# A lower bound on the energy of every unrestricted Hartree–Fock determinant with a given spin projection: 3 electrons in 4 orbitals of Sc(CH₂)F⁻

Sc(CH₂)F⁻, linear at the metal. It lies in the yz plane. Bond lengths in Å: Sc–C 1.94. We keep 3 electrons in 4 localized ROHF/def2-SVP orbitals of the doublet, and freeze the other 36. Filled in the mean field: 1 = πx(Sc–C). Half filled: 2 = s(Sc). Empty: 3 = dxy(Sc), 4 = πx*(Sc–C).

H = Σ h_pq E_pq + ½ Σ (pq|rs) (E_pq E_rs − δ_qr E_ps), where E_pq = a†_p↑ a_q↑ + a†_p↓ a_q↓. It is defined by these rounded integrals, in units of 5 millihartree, with h_pq = h_qp and (pq|rs) = (qp|rs) = (rs|pq). Any others are zero.
h11 = −132, h22 = −86, h33 = −100, h44 = −84, h14 = 3
(11|11) = 81, (11|22) = 42, (11|33) = 57, (11|44) = 68, (22|22) = 44, (22|33) = 58, (22|44) = 54, (33|33) = 111, (33|44) = 94, (44|44) = 98
(12|12) = 1, (13|13) = 1, (14|14) = 15, (23|23) = 3, (24|24) = 1, (34|34) = 3
(11|14) = −9, (22|14) = 7, (33|14) = 19, (44|14) = 12
(13|34) = 1

Proved bounds are rounded outwards, and the gaps between them come from the printed numbers. Means, estimates and other approximate numbers below are rounded one at a time, so a list of them can miss its exact total in the last digit, and one that shows as zero may just be small.

Let E be the lowest energy of any single determinant with two up and one down electron, whose orbitals are real combinations of these and may differ between the spins. A self-consistent field calculation finds only a stationary point. The aim is to prove how far below it the global minimum can be.

## The energy as a quadratic polynomial

A determinant is described by a density matrix γ for each spin, which is symmetric, has γ² = γ, and has the number of electrons as its trace. The mean-field determinant |2↑00⟩ has the energy −186. If δ↑ and δ↓ are the changes in γ from it, and δ is their sum, the energy changes by exactly
Σ_σ tr F_σ δ_σ + ½ Σ (pq|rs) δ_pq δ_rs − ½ Σ_σ Σ (pr|qs) δ_σpq δ_σrs.
Its Fock matrix F_σpq = h_pq + Σ (pq|rs)(γ↑ + γ↓)_rs − Σ (pr|qs) γ_σrs is
for spin up: F11 = −10, F22 = −3, F33 = 68, F44 = 90, F14 = 1
for spin down: F11 = −9, F22 = 41, F33 = 71, F44 = 91, F14 = 1
The exchange term makes this polynomial non-convex. But we may add Σ_σ tr Λ_σ (γ_σ² − γ_σ) for any symmetric matrices Λ, as that is zero for every determinant. It adds tr Λ δ² to the quadratic part. If that makes it positive definite, completing the square gives a lower bound. We settle for the first such bound that comes within 2 millihartree of our upper bound, if one does.

## The natural multipliers

To cancel the linear terms among the filled orbitals and among the empty ones, take Λ = γ (μ − F) γ + (1 − γ)(F − μ)(1 − γ), where μ is free because the trace of δ_σ is zero. That leaves only the elements of F between filled and empty orbitals, which vanish at a stationary point. Choose μ to make the quadratic part as positive as possible:
for spin up, μ = 23: Λ11 = 33, Λ22 = 26, Λ33 = 45, Λ44 = 67
for spin down, μ = 25: Λ11 = 34, Λ22 = 16, Λ33 = 46, Λ44 = 66

Two kinds of change are most likely to make the quadratic part negative, because they move the two spins oppositely and so cost no Coulomb energy. Let Δ = F_aa − F_ii, averaged over the spins that move. Rotating a filled orbital i towards an empty one a, with δ↑_ia = −δ↓_ia = x, gives 2x² (Δ − (ii|aa) − (ia|ia)). Moving occupation, with δ↑_aa = −δ↑_ii = −δ↓_aa = δ↓_ii = x, gives 2x² (Δ − ½ (ii|ii) − ½ (aa|aa) + (ia|ia)). When only one spin can move, either kind gives x² (Δ − (ii|aa) + (ia|ia)).

| i → a | Δ | bracket for rotating | bracket for moving occupation |
| --- | --- | --- | --- |
| 1 → 2, down only | 50 | 9 | 9 |
| 1 → 3 | 79 | 21 | −16 |
| 1 → 4 | 100 | 17 | 25.5 |
| 2 → 3, up only | 71 | 16 | 16 |
| 2 → 4, up only | 93 | 40 | 40 |

Here the quadratic part isn't positive. Its lowest eigenvalue, for tr δ↑² + tr δ↓² = 1, is about −9.6. For example, with the nonzero elements
δ↑11 = −1, δ↑33 = 1, δ↓11 = 1, δ↓33 = −1
it is −32. Either there is a lower determinant, or these multipliers are too weak to show that there isn't.

Going downhill numerically from 40 random starts finds nothing that is even a millihartree lower.

## Using the limits on the occupations

So far nothing says directly that each occupation lies between 0 and 1. The term (pp|pp) δ↑_pp δ↓_pp can then be negative even for a filled or an empty orbital, by taking one spin's occupation outside that range. But γ↑_pp γ↓_pp and (1 − γ↑_pp)(1 − γ↓_pp) are nonnegative, so we may subtract multiples of them, which cancels part of that term. Tuning for the most positive quadratic part, with a penalty on large multiples, and then rounding, subtract
35(1 − γ↑11)(1 − γ↓11) + 13 γ↑33 γ↓33

Use the same rule for Λ. Choose μ to make the quadratic part as positive as possible, and round:
for spin up, μ = 20: Λ11 = 30, Λ22 = 23, Λ33 = 48, Λ44 = 70
for spin down, μ = 20: Λ11 = 29, Λ22 = 21, Λ33 = 51, Λ44 = 71

An exact Cholesky factorization shows that the quadratic part is positive definite on traceless δ↑ and δ↓. Its lowest eigenvalue, for tr δ↑² + tr δ↓² = 1, is about 0.61. Completing the square on the linear terms that remain puts the polynomial's minimum at most 0.28 below −186, so E ≥ −186.28.

Tuning all the multipliers numerically would raise the lower bound to about −186.06 (computed, not proved), but we keep the simpler proof.

## What correlation adds

Let E′ be the lowest energy of any state of 3 electrons.

H is small enough to diagonalize numerically, so we use the ground state and its energy to choose a short trial state, allowing up to six configurations and 20 determinants in all. For an upper bound, mix these configurations, where |2↑00⟩ means a†_1↑ a†_1↓ a†_2↑ acting on the vacuum, and so on:
φ1 = |2↑00⟩
φ2 = |0↑02⟩
The determinant |2↑00⟩ has the energy −2·132 − 86 + 81 + 2·42 − 1 = −186. By the Slater–Condon rules, the lower triangle of ⟨φi|H + 186|φj⟩ is
φ1: 0
φ2: 15, 137
Take ψ′ = 10 φ1 − φ2. Then ⟨ψ′|H + 186|ψ′⟩ = −163 and ⟨ψ′|ψ′⟩ = 101, so E′ ≤ −186 − 163/101 ≤ −187.61.

So no such determinant comes within 1.33 of the true energy.

## Result

So −186.28 ≤ E ≤ −186.00 is proved for this Hamiltonian. No such determinant is more than 0.28 below the mean-field one.

# The same method for one C–C σ bond and one lone pair of ethyl formate with its C1–C2 bond stretched to 2.40 Å

Ethyl formate (C₃H₆O₂, SMILES CCOC=O, with its heavy atoms numbered from the left), with its C1–C2 bond stretched from 1.52 to 2.40 Å. We keep 4 electrons in 3 localized RHF/6-31G orbitals, and freeze the other 36. Filled in the mean field: 1 = σ(C1–C2), 2 = p(O3). Empty: 3 = σ*(C1–C2).

H = Σ h_pq E_pq + ½ Σ (pq|rs) (E_pq E_rs − δ_qr E_ps), where E_pq = a†_p↑ a_q↑ + a†_p↓ a_q↓. It is defined by these rounded integrals, in millihartree, with h_pq = h_qp and (pq|rs) = (qp|rs) = (rs|pq). Any others are zero.
h11 = −1357, h22 = −1772, h33 = −1115, h12 = 78, h13 = 140, h23 = 37
(11|11) = 468, (11|22) = 246, (11|33) = 461, (22|22) = 704, (22|33) = 259, (33|33) = 489
(12|12) = 4, (13|13) = 159, (23|23) = 16
(11|12) = −4, (11|13) = −20, (11|23) = 27, (22|12) = −8, (22|13) = −60, (22|23) = −71, (33|12) = −2, (33|13) = 2, (33|23) = 28
(12|13) = 21, (13|23) = 6

Let E be the lowest energy of any single determinant with two up and two down electrons, whose orbitals are real combinations of these and may differ between the spins.

## The energy as a quadratic polynomial

The mean-field determinant |220⟩ has the energy −4110.
Its Fock matrix F_σpq = h_pq + Σ (pq|rs)(γ↑ + γ↓)_rs − Σ (pr|qs) γ_σrs is
for both spins: F11 = −401, F22 = −580, F33 = 150, F12 = 66, F23 = −1

## The natural multipliers

Choose μ to make the quadratic part as positive as possible:
for both spins, μ = −35: Λ11 = 366, Λ22 = 545, Λ33 = 185, Λ12 = −66

| i → a | Δ | bracket for rotating | bracket for moving occupation |
| --- | --- | --- | --- |
| 1 → 3 | 551 | −69 | 231.5 |
| 2 → 3 | 730 | 455 | 149.5 |

Here the quadratic part isn't positive. Its lowest eigenvalue, for tr δ↑² + tr δ↓² = 1, is about −41. For example, with the nonzero elements
δ↑13 = 1, δ↓13 = −1
it is −138. Either there is a lower determinant, or these multipliers are too weak to show that there isn't.

## A lower determinant

Going downhill numerically from 40 random starts, and keeping the lowest result, leads to these orbitals, as unnormalized combinations of orbitals 1 to 3:
for spin up: (1, 0, −0.36) and (0, 1, −0.05)
for spin down: (1, 0, 0.37) and (0, 1, 0.05)
Its occupations are about (1.77, 2.00, 0.24), and its mean of S² is about 0.42. Evaluating its energy exactly gives E ≤ −4119.2, which is about 9.2 below the mean field.

Its Fock matrix, which the working uses unrounded, has these elements, apart from any that round to zero:
for spin up: F11 = −378, F22 = −586, F33 = 123, F12 = 82, F13 = 202, F23 = 11
for spin down: F11 = −354, F22 = −573, F33 = 113, F12 = 56, F13 = −197, F23 = −16

With the same rule for Λ about this determinant, the best choice is μ = −117 for spin up and μ = −97 for spin down.

The quadratic part's lowest eigenvalue is then about −1.6, which isn't enough.

## Using the limits on the occupations

Tuning for the most positive quadratic part, with a penalty on large multiples, finds no product of occupations worth subtracting here.

## Tuning all the multipliers

Large enough multipliers always make the quadratic part positive, but they leave a linear term, and completing the square then costs something. Tuning all the multipliers numerically for the best bound, with a safety margin so that the quadratic part stays positive when they are rounded, gives
for spin up: Λ11 = 332, Λ22 = 469, Λ33 = 291, Λ12 = −57, Λ13 = −3, Λ23 = 18
for spin down: Λ11 = 358, Λ22 = 477, Λ33 = 293, Λ12 = −78, Λ13 = 13, Λ23 = −7
with no products of occupations subtracted.

An exact Cholesky factorization shows that the quadratic part is positive definite on traceless δ↑ and δ↓. Its lowest eigenvalue, for tr δ↑² + tr δ↓² = 1, is about 1.4. Completing the square on the linear terms that remain puts the polynomial's minimum at most 2.6 below −4119.2, so E ≥ −4121.8.

## What correlation adds

Let E′ be the lowest energy of any state of 4 electrons.

H is small enough to diagonalize numerically, so we use the ground state and its energy to choose a short trial state, allowing up to six configurations and 20 determinants in all. For an upper bound, mix these configurations, where |220⟩ means a†_1↑ a†_1↓ a†_2↑ a†_2↓ acting on the vacuum, and so on:
φ1 = |220⟩
φ2 = |022⟩
The determinant |220⟩ has the energy −2·1357 − 2·1772 + 468 + 704 + 4·246 − 2·4 = −4110. By the Slater–Condon rules, the lower triangle of ⟨φi|H + 4110|φj⟩ is
φ1: 0
φ2: 159, 533
Take ψ′ = 10 φ1 − 3 φ2. Then ⟨ψ′|H + 4110|ψ′⟩ = −4743 and ⟨ψ′|ψ′⟩ = 109, so E′ ≤ −4110 − 4743/109 ≤ −4153.5.

So no such determinant comes within 31.7 of the true energy.

## Result

So −4121.8 ≤ E ≤ −4119.2 is proved for this Hamiltonian. No such determinant is more than 2.6 below the one that was found.

# The same method for one C–C σ bond and one lone pair of ethyl formate with its C1–C2 bond stretched to 3.45 Å

Ethyl formate (C₃H₆O₂, SMILES CCOC=O, with its heavy atoms numbered from the left), with its C1–C2 bond stretched from 1.52 to 3.45 Å. We keep 4 electrons in 3 localized RHF/6-31G orbitals, and freeze the other 36. Filled in the mean field: 1 = σ(C1–C2), 2 = p(O3). Empty: 3 = σ*(C1–C2).

H = Σ h_pq E_pq + ½ Σ (pq|rs) (E_pq E_rs − δ_qr E_ps), where E_pq = a†_p↑ a_q↑ + a†_p↓ a_q↓. It is defined by these rounded integrals, in millihartree, with h_pq = h_qp and (pq|rs) = (qp|rs) = (rs|pq). Any others are zero.
h11 = −1117, h22 = −1721, h33 = −1025, h12 = 95, h13 = 182, h23 = 69
(11|11) = 377, (11|22) = 227, (11|33) = 380, (22|22) = 690, (22|33) = 241, (33|33) = 413
(12|12) = 7, (13|13) = 177, (23|23) = 25
(11|12) = −8, (11|13) = −31, (11|23) = 27, (22|12) = −17, (22|13) = −75, (22|23) = −91, (33|12) = −1, (33|13) = 11, (33|23) = 28
(12|13) = 32, (12|23) = 1, (13|23) = 12

Let E be the lowest energy of any single determinant with two up and two down electrons, whose orbitals are real combinations of these and may differ between the spins.

## The energy as a quadratic polynomial

The mean-field determinant |220⟩ has the energy −3715.
Its Fock matrix F_σpq = h_pq + Σ (pq|rs)(γ↑ + γ↓)_rs − Σ (pr|qs) γ_σrs is
for both spins: F11 = −293, F22 = −584, F33 = 15, F12 = 70

## The natural multipliers

Choose μ to make the quadratic part as positive as possible:
for both spins, μ = −83: Λ11 = 210, Λ22 = 501, Λ33 = 98, Λ12 = −70

| i → a | Δ | bracket for rotating | bracket for moving occupation |
| --- | --- | --- | --- |
| 1 → 3 | 308 | −249 | 90 |
| 2 → 3 | 599 | 333 | 72.5 |

Here the quadratic part isn't positive. Its lowest eigenvalue, for tr δ↑² + tr δ↓² = 1, is about −134. For example, with the nonzero elements
δ↑13 = 1, δ↓13 = −1
it is −498. Either there is a lower determinant, or these multipliers are too weak to show that there isn't.

## A lower determinant

Going downhill numerically from 40 random starts, and keeping the lowest result, leads to these orbitals, as unnormalized combinations of orbitals 1 to 3:
for spin up: (1, 0, −0.69) and (0, 1, −0.13)
for spin down: (1, 0, 0.79) and (0, 1, 0.09)
Its occupations are about (1.30, 1.98, 0.72), and its mean of S² is about 0.92. Evaluating its energy exactly gives E ≤ −3808.1, which is about 93.1 below the mean field.

Its Fock matrix, which the working uses unrounded, has these elements, apart from any that round to zero:
for spin up: F11 = −252, F22 = −591, F33 = −23, F12 = 103, F13 = 280, F23 = 25
for spin down: F11 = −188, F22 = −571, F33 = −65, F12 = 53, F13 = −253, F23 = −21

With the same rule for Λ about this determinant, the best choice is μ = −136 for spin up and μ = −119 for spin down.

The quadratic part's lowest eigenvalue is then about −3.1, which isn't enough.

## Using the limits on the occupations

Tuning for the most positive quadratic part, with a penalty on large multiples, finds no product of occupations worth subtracting here.

## Tuning all the multipliers

Tuning all the multipliers numerically for the best bound, with a safety margin so that the quadratic part stays positive when they are rounded, gives
for spin up: Λ11 = 309, Λ22 = 461, Λ33 = 230, Λ12 = −55, Λ13 = 6, Λ23 = 27
for spin down: Λ11 = 298, Λ22 = 455, Λ33 = 320, Λ12 = −68, Λ13 = 5, Λ23 = 27
with no products of occupations subtracted.

An exact Cholesky factorization shows that the quadratic part is positive definite on traceless δ↑ and δ↓. Its lowest eigenvalue, for tr δ↑² + tr δ↓² = 1, is about 1.7. Completing the square on the linear terms that remain puts the polynomial's minimum at most 5.7 below −3808.1, so E ≥ −3813.8.

That leaves room for a lower determinant, so we try 260 more random starts, but they do no better than the first 40.

## What correlation adds

Let E′ be the lowest energy of any state of 4 electrons.

H is small enough to diagonalize numerically, so we use the ground state and its energy to choose a short trial state, allowing up to six configurations and 20 determinants in all. For an upper bound, mix these configurations, where |↑↓2⟩ means a†_1↑ a†_2↓ a†_3↑ a†_3↓ acting on the vacuum, and so on:
φ1 = |220⟩
φ2 = |022⟩
φ3 = |↑↓2⟩ − |↓↑2⟩
φ4 = |↑2↓⟩ − |↓2↑⟩
φ5 = |202⟩
The determinant |220⟩ has the energy −2·1117 − 2·1721 + 377 + 690 + 4·227 − 2·7 = −3715. By the Slater–Condon rules, the lower triangle of ⟨φi|H + 3715|φj⟩ is
φ1: 0
φ2: 177, 240
φ3: −24, 128, 1028
φ4: 0, 84, 62, 564
φ5: 25, 7, 146, −2, 1387
Take ψ′ = 50 φ1 − 28 φ2 + 4 φ3 + 3 φ4 − φ5. Then ⟨ψ′|H + 3715|ψ′⟩ = −338689 and ⟨ψ′|ψ′⟩ = 3335, so E′ ≤ −3715 − 338689/3335 ≤ −3816.5.

So no such determinant comes within 2.7 of the true energy.

## Result

So −3813.8 ≤ E ≤ −3808.1 is proved for this Hamiltonian. No such determinant is more than 5.7 below the one that was found.

# The same method for the π electrons of azete with its N–C4 bond stretched to 1.50 Å

Azete (C₃H₃N, SMILES C1=CN=C1, with its heavy atoms numbered from the left), with its N–C4 bond stretched from 1.27 to 1.50 Å. Bond lengths in Å: C1–C2 1.33. We keep 4 electrons in 4 delocalized RHF/6-31G orbitals, named by their main parts, and freeze the other 24. Filled in the mean field: 1 = p(C1) + p(C2) + p(N) + p(C4), 2 = p(C1) + p(C2) − p(N) − p(C4). Empty: 3 = p(C1) − p(C2) − p(N) + p(C4), 4 = p(C1) − p(C2) + p(N) − p(C4).

H = Σ h_pq E_pq + ½ Σ (pq|rs) (E_pq E_rs − δ_qr E_ps), where E_pq = a†_p↑ a_q↑ + a†_p↓ a_q↓. It is defined by these rounded integrals, in units of 10 millihartree, with h_pq = h_qp and (pq|rs) = (qp|rs) = (rs|pq). Any others are zero.
h11 = −150, h22 = −130, h33 = −122, h44 = −104, h12 = 2, h13 = 3, h14 = −1, h23 = −4, h24 = 3
(11|11) = 37, (11|22) = 36, (11|33) = 36, (11|44) = 38, (22|22) = 38, (22|33) = 35, (22|44) = 37, (33|33) = 41, (33|44) = 37, (44|44) = 41
(12|12) = 10, (13|13) = 9, (14|14) = 6, (23|23) = 5, (24|24) = 9, (34|34) = 11
(11|13) = −1, (11|14) = 1, (11|23) = 1, (11|24) = −1, (11|34) = 1, (22|12) = −2, (22|13) = −2, (22|14) = 3, (22|23) = 3, (22|24) = −2, (22|34) = −1, (33|12) = −3, (33|13) = 2, (33|14) = −3, (33|23) = −2, (33|24) = −1, (33|34) = −4, (44|12) = 3, (44|13) = −1, (44|24) = 1, (44|34) = 3
(12|13) = 1, (12|23) = −2, (12|24) = 5, (12|34) = 9, (13|14) = 1, (13|23) = −2, (13|24) = 8, (13|34) = −4, (14|23) = 5, (14|24) = 2, (14|34) = −1, (23|24) = −2, (23|34) = −1

Let E be the lowest energy of any single determinant with two up and two down electrons, whose orbitals are real combinations of these and may differ between the spins.

## The energy as a quadratic polynomial

The mean-field determinant |2200⟩ has the energy −361.
Its Fock matrix F_σpq = h_pq + Σ (pq|rs)(γ↑ + γ↓)_rs − Σ (pr|qs) γ_σrs is
for both spins: F11 = −51, F22 = −30, F33 = 6, F44 = 31, F14 = 1, F24 = −1, F34 = 1

## The natural multipliers

Choose μ to make the quadratic part as positive as possible:
for both spins, μ = −7: Λ11 = 44, Λ22 = 23, Λ33 = 13, Λ44 = 38, Λ34 = 1

| i → a | Δ | bracket for rotating | bracket for moving occupation |
| --- | --- | --- | --- |
| 1 → 3 | 57 | 12 | 27 |
| 1 → 4 | 82 | 38 | 49 |
| 2 → 3 | 36 | −4 | 1.5 |
| 2 → 4 | 61 | 15 | 30.5 |

Here the quadratic part isn't positive. Its lowest eigenvalue, for tr δ↑² + tr δ↓² = 1, is about −8.6. For example, with the nonzero elements
δ↑23 = 1, δ↓23 = −1
it is −8. Either there is a lower determinant, or these multipliers are too weak to show that there isn't.

## A lower determinant

Going downhill numerically from 40 random starts, and keeping the lowest result, leads to these orbitals, as unnormalized combinations of orbitals 1 to 4:
for spin up: (1, 0, −0.09, 0.21) and (0, 1, 0.45, −0.02)
for spin down: (1, 0, 0.11, −0.22) and (0, 1, −1.03, 0.03)
Its occupations are about (1.90, 1.32, 0.69, 0.09), and its mean of S² is about 1.05. Evaluating its energy exactly gives E ≤ −365.39, which is about 4.39 below the mean field.

Its Fock matrix, which the working uses unrounded, has these elements, apart from any that round to zero:
for spin up: F11 = −50.8, F22 = −31.8, F33 = 7.5, F44 = 29.6, F12 = 1.4, F13 = 7.1, F14 = −17.9, F23 = −22.6, F24 = 1.8, F34 = 1.6
for spin down: F11 = −47.6, F22 = −10.6, F33 = −12, F44 = 28.9, F12 = −3.7, F13 = −3.3, F14 = 17.6, F23 = 21.4, F24 = −1.5, F34 = 0.5

With the same rule for Λ about this determinant, the best choice is μ = −10 for spin up and μ = −12 for spin down.

The quadratic part's lowest eigenvalue is then about −1.4, which isn't enough.

## Using the limits on the occupations

Tuning for the most positive quadratic part, with a penalty on large multiples, and then rounding, subtract
6(1 − γ↑22)(1 − γ↓22) + 32 γ↑33 γ↓33

With the same rule for Λ about this determinant, the best choice is μ = −6 for spin up and μ = −13 for spin down.

The quadratic part's lowest eigenvalue is then about −0.35, which isn't enough.

## Tuning all the multipliers

Tuning all the multipliers numerically for the best bound, with a safety margin so that the quadratic part stays positive when they are rounded, gives
for spin up: Λ11 = 44.9, Λ22 = 33.7, Λ33 = 17.5, Λ44 = 41.7, Λ12 = −3.4, Λ13 = 0.5, Λ14 = 1.8, Λ23 = −3.8, Λ24 = −2.3, Λ34 = −0.4
for spin down: Λ11 = 41.1, Λ22 = 24.3, Λ33 = 29.7, Λ44 = 45.8, Λ12 = −2.5, Λ13 = 0.2, Λ14 = 1.7, Λ23 = 2.1, Λ24 = −3.1, Λ34 = −1.2
with no products of occupations subtracted.

An exact Cholesky factorization shows that the quadratic part is positive definite on traceless δ↑ and δ↓. Its lowest eigenvalue, for tr δ↑² + tr δ↓² = 1, is about 0.20. Completing the square on the linear terms that remain puts the polynomial's minimum at most 1.58 below −365.39, so E ≥ −366.97.

That leaves room for a lower determinant, so we try 260 more random starts, but they do no better than the first 40.

## What correlation adds

Let E′ be the lowest energy of any state of 4 electrons.

H is small enough to diagonalize numerically, so we use the ground state and its energy to choose a short trial state, allowing up to six configurations and 20 determinants in all. For an upper bound, mix these configurations, where |2↑↓0⟩ means a†_1↑ a†_1↓ a†_2↑ a†_3↓ acting on the vacuum, and so on:
φ1 = |2200⟩
φ2 = |↑↑↓↓⟩ + |↑↓↑↓⟩ − 2|↑↓↓↑⟩ − 2|↓↑↑↓⟩ + |↓↑↓↑⟩ + |↓↓↑↑⟩
φ3 = |2020⟩
φ4 = |2↑↓0⟩ − |2↓↑0⟩
φ5 = |0202⟩
φ6 = |0022⟩
The determinant |2200⟩ has the energy −2·150 − 2·130 + 37 + 38 + 4·36 − 2·10 = −361. By the Slater–Condon rules, the lower triangle of ⟨φi|H + 361|φj⟩ is
φ1: 0
φ2: −48, 990
φ3: 5, 54, 21
φ4: 0, 54, −10, 22
φ5: 6, 54, 0, 0, 102
φ6: 0, −48, 6, 0, 5, 117
Take ψ′ = 50 φ1 + 4 φ2 − 23 φ3 − 13 φ4 − 5 φ5 + 3 φ6. Then ⟨ψ′|H + 361|ψ′⟩ = −25252 and ⟨ψ′|ψ′⟩ = 3593, so E′ ≤ −361 − 25252/3593 ≤ −368.02.

So no such determinant comes within 1.05 of the true energy.

## Result

So −366.97 ≤ E ≤ −365.39 is proved for this Hamiltonian. No such determinant is more than 1.58 below the one that was found.

# The same method for the π electrons of azete with its N–C4 bond stretched to 1.90 Å

Azete (C₃H₃N, SMILES C1=CN=C1, with its heavy atoms numbered from the left), with its N–C4 bond stretched from 1.27 to 1.90 Å. Bond lengths in Å: C2–N 1.28; C1–C4 1.33. We keep 4 electrons in 4 delocalized RHF/6-31G orbitals, named by their main parts, and freeze the other 24. Filled in the mean field: 1 = p(C1) + p(C2) + p(N) + p(C4), 2 = p(C1) − p(C2) − p(N) + p(C4). Empty: 3 = p(C1) + p(C2) − p(N) − p(C4), 4 = p(C1) − p(C2) + p(N) − p(C4).

H = Σ h_pq E_pq + ½ Σ (pq|rs) (E_pq E_rs − δ_qr E_ps), where E_pq = a†_p↑ a_q↑ + a†_p↓ a_q↓. It is defined by these rounded integrals, in units of 10 millihartree, with h_pq = h_qp and (pq|rs) = (qp|rs) = (rs|pq). Any others are zero.
h11 = −150, h22 = −133, h33 = −118, h44 = −103, h12 = 2, h14 = −1, h23 = −2, h24 = 1, h34 = 3
(11|11) = 38, (11|22) = 36, (11|33) = 37, (11|44) = 38, (22|22) = 37, (22|33) = 37, (22|44) = 37, (33|33) = 38, (33|44) = 39, (44|44) = 41
(12|12) = 11, (13|13) = 9, (14|14) = 7, (23|23) = 7, (24|24) = 9, (34|34) = 13
(11|12) = −3, (11|13) = 1, (11|23) = 2, (11|24) = 1, (11|34) = −3, (22|12) = 1, (22|13) = −2, (22|14) = 2, (22|23) = 1, (22|24) = −2, (22|34) = 1, (33|13) = −1, (33|23) = −1, (33|24) = −1, (44|12) = −1, (44|13) = 2, (44|23) = 1, (44|24) = 2, (44|34) = −2
(12|13) = 1, (12|23) = −3, (12|24) = 3, (12|34) = 11, (13|14) = −2, (13|24) = 8, (14|23) = 6, (14|24) = −1, (14|34) = 1, (23|24) = 1, (23|34) = −3, (24|34) = 1

Let E be the lowest energy of any single determinant with two up and two down electrons, whose orbitals are real combinations of these and may differ between the spins.

## The energy as a quadratic polynomial

The mean-field determinant |2200⟩ has the energy −369.
Its Fock matrix F_σpq = h_pq + Σ (pq|rs)(γ↑ + γ↓)_rs − Σ (pr|qs) γ_σrs is
for both spins: F11 = −51, F22 = −35, F33 = 14, F44 = 31, F23 = 2, F24 = 1

## The natural multipliers

Choose μ to make the quadratic part as positive as possible:
for both spins, μ = −10: Λ11 = 41, Λ22 = 25, Λ33 = 24, Λ44 = 41

| i → a | Δ | bracket for rotating | bracket for moving occupation |
| --- | --- | --- | --- |
| 1 → 3 | 65 | 19 | 36 |
| 1 → 4 | 82 | 37 | 49.5 |
| 2 → 3 | 49 | 5 | 18.5 |
| 2 → 4 | 66 | 20 | 36 |

Here the quadratic part isn't positive. Its lowest eigenvalue, for tr δ↑² + tr δ↓² = 1, is about −3.8. For example, with the nonzero elements
δ↑12 = −1, δ↑23 = 1, δ↑34 = −1, δ↓12 = 1, δ↓23 = −1, δ↓34 = 1
it is −18. Either there is a lower determinant, or these multipliers are too weak to show that there isn't.

## A lower determinant

Going downhill numerically from 40 random starts, and keeping the lowest result, leads to these orbitals, as unnormalized combinations of orbitals 1 to 4:
for spin up: (1, 0, −0.03, 0.16) and (0, 1, 0.26, −0.03)
for spin down: (1, 0, 0.05, −0.15) and (0, 1, −0.4, −0.02)
Its occupations are about (1.95, 1.80, 0.20, 0.05), and its mean of S² is about 0.45. Evaluating its energy exactly gives E ≤ −369.79, which is about 0.79 below the mean field.

Its Fock matrix, which the working uses unrounded, has these elements, apart from any that round to zero:
for spin up: F11 = −50.8, F22 = −34.7, F33 = 12.7, F44 = 29.7, F12 = 1.5, F13 = 2.1, F14 = −13.1, F23 = −13.4, F24 = 2.1, F34 = 1.7
for spin down: F11 = −49.6, F22 = −29.1, F33 = 9.4, F44 = 30.6, F12 = −1.6, F13 = −2.9, F14 = 12.2, F23 = 18.4, F24 = 1.2, F34 = −0.3

With the same rule for Λ about this determinant, the best choice is μ = −8 for spin up and μ = −12 for spin down.

The quadratic part's lowest eigenvalue is then about −1.2, which isn't enough.

## Using the limits on the occupations

Tuning for the most positive quadratic part, with a penalty on large multiples, finds no product of occupations worth subtracting here.

## Tuning all the multipliers

Tuning all the multipliers numerically for the best bound, with a safety margin so that the quadratic part stays positive when they are rounded, gives
for spin up: Λ11 = 44.5, Λ22 = 29.6, Λ33 = 24, Λ44 = 40.3, Λ12 = −1.2, Λ13 = −3.9, Λ14 = 0.8, Λ23 = 0.1, Λ24 = −1.1, Λ34 = 0.7
for spin down: Λ11 = 40.2, Λ22 = 25, Λ33 = 30.3, Λ44 = 44.7, Λ12 = −1.9, Λ13 = −2.1, Λ14 = 0.8, Λ23 = 1.7, Λ24 = 0.1, Λ34 = 0.5
with no products of occupations subtracted.

An exact Cholesky factorization shows that the quadratic part is positive definite on traceless δ↑ and δ↓. Its lowest eigenvalue, for tr δ↑² + tr δ↓² = 1, is about 0.14. Completing the square on the linear terms that remain puts the polynomial's minimum at most 0.27 below −369.79, so E ≥ −370.06.

## What correlation adds

Let E′ be the lowest energy of any state of 4 electrons.

H is small enough to diagonalize numerically, so we use the ground state and its energy to choose a short trial state, allowing up to six configurations and 20 determinants in all. For an upper bound, mix these configurations, where |2200⟩ means a†_1↑ a†_1↓ a†_2↑ a†_2↓ acting on the vacuum, and so on:
φ1 = |2200⟩
φ2 = |↑↓↑↓⟩ − |↑↓↓↑⟩ − |↓↑↑↓⟩ + |↓↑↓↑⟩
φ3 = |2020⟩
φ4 = |0220⟩
φ5 = |2002⟩
φ6 = |0202⟩
The determinant |2200⟩ has the energy −2·150 − 2·133 + 38 + 37 + 4·36 − 2·11 = −369. By the Slater–Condon rules, the lower triangle of ⟨φi|H + 369|φj⟩ is
φ1: 0
φ2: −28, 388
φ3: 7, 32, 39
φ4: 9, 28, 11, 76
φ5: 9, 28, 13, 0, 80
φ6: 7, 32, 0, 13, 11, 105
Take ψ′ = 10 φ1 + φ2 − 2 φ3 − φ4 − φ5 − φ6. Then ⟨ψ′|H + 369|ψ′⟩ = −695 and ⟨ψ′|ψ′⟩ = 111, so E′ ≤ −369 − 695/111 ≤ −375.26.

So no such determinant comes within 5.2 of the true energy.

## Result

So −370.06 ≤ E ≤ −369.79 is proved for this Hamiltonian. No such determinant is more than 0.27 below the one that was found.